Ground state of 5 logarithmic charges on the interval (−2, 3) beside 3 fixed charges

5 classical unit charges move on the interval (−2, 3), with the pair energy −ln|x − x′|. Each also has the energy U(x) = −(1/2) ln|x + 2| − (3/2) ln|x| − ln|x − 3|, from a charge 1/2 fixed at −2, a charge 3/2 fixed at 0 and a charge 1 fixed at 3. Find the lowest energy E₀, and how many charges lie on each side of 0.

Bounds, including the cost of any other n, are rounded outwards (lower ones down, upper ones up). Gaps come from the printed bounds.

With the order fixed, and the number n of charges left of 0, every term is convex, so the energy lies above its tangent plane and a stationary point is that sector's minimum. Following Stieltjes, let y = Π(x − x_i). The force on x_i from the other mobile charges is y″/(2y′), and must equal U′ = −(1/2)/(x + 2) − (3/2)/x − 1/(x − 3). So (x³ − x² − 6x)y″ + (6x² − 2x − 18)y′ vanishes at all 5 zeros of y, and is a multiple of y. The leading power fixes the factor as 50x + λ, with λ still free.

Moving 50xy to the left leaves a tridiagonal eigenvalue problem for λ:
1 ↦ −50x
x ↦ −44x² − 2x − 18
x² ↦ −36x³ − 6x² − 48x
x³ ↦ −26x⁴ − 12x³ − 90x²
x⁴ ↦ −14x⁵ − 20x⁴ − 144x³
x⁵ ↦ −30x⁵ − 210x⁴
The leading minors of λ minus this matrix, by the three-term recursion, are
λ
λ² + 2λ − 900
λ³ + 8λ² − 3000λ − 5400
λ⁴ + 20λ³ − 6144λ² − 47880λ + 2851200
λ⁵ + 40λ⁴ − 9488λ³ − 200712λ² + 13125600λ + 77241600
λ⁶ + 70λ⁵ − 11228λ⁴ − 544152λ³ + 25167600λ² + 611776800λ − 6065280000

The last has 6 real roots. Each gives a y with a different n, as isolating its zeros in interval arithmetic shows, so every sector is covered. Σx and E use the unrounded zeros.
λ | Σx | zeros | n | E, at least
−113.476 | −5.963 | −1.936, −1.674, −1.258, −0.772, −0.323 | 5 | −2.0509
−66.692 | −2.621 | −1.918, −1.589, −1.072, −0.493, 2.452 | 4 | −9.6214
−27.115 | 0.206 | −1.895, −1.469, −0.8, 1.754, 2.616 | 3 | −13.4752
7.867 | 2.705 | −1.858, −1.271, 1.115, 2.026, 2.694 | 2 | −14.186927
43.968 | 5.283 | −1.777, 0.668, 1.452, 2.195, 2.746 | 1 | −11.8574
85.447 | 8.246 | 0.419, 1.018, 1.697, 2.325, 2.788 | 0 | −5.9783
Each sector attains its E, so −14.186927 ≤ E₀ ≤ −14.186926, with n = 2. Any other n costs at least 0.71 more. For n = 2, y ≈ x⁵ − 2.705x⁴ − 5.178x³ + 13.68x² + 6.281x − 14.37.

Cluster bounds, for comparison. Averaging over all subsets of m charges, E is 20/(m(m − 1)) times the mean energy of a subset in the weaker field tU, with t = (m − 1)/4. The same equation gives a subset's minimum. The last column is the gap per pair, relative to the unit coupling.
m | t | best positions | minimum | factor | lower bound | gap
2 | 1/4 | −1.753, 2.41 | −2.23507 | 10 | −22.351 | 82%
3 | 1/2 | −1.77, 1.242, 2.615 | −5.10448 | 10/3 | −17.015 | 28%
4 | 3/4 | −1.859, −1.133, 1.572, 2.617 | −9.26168 | 5/3 | −15.437 | 13%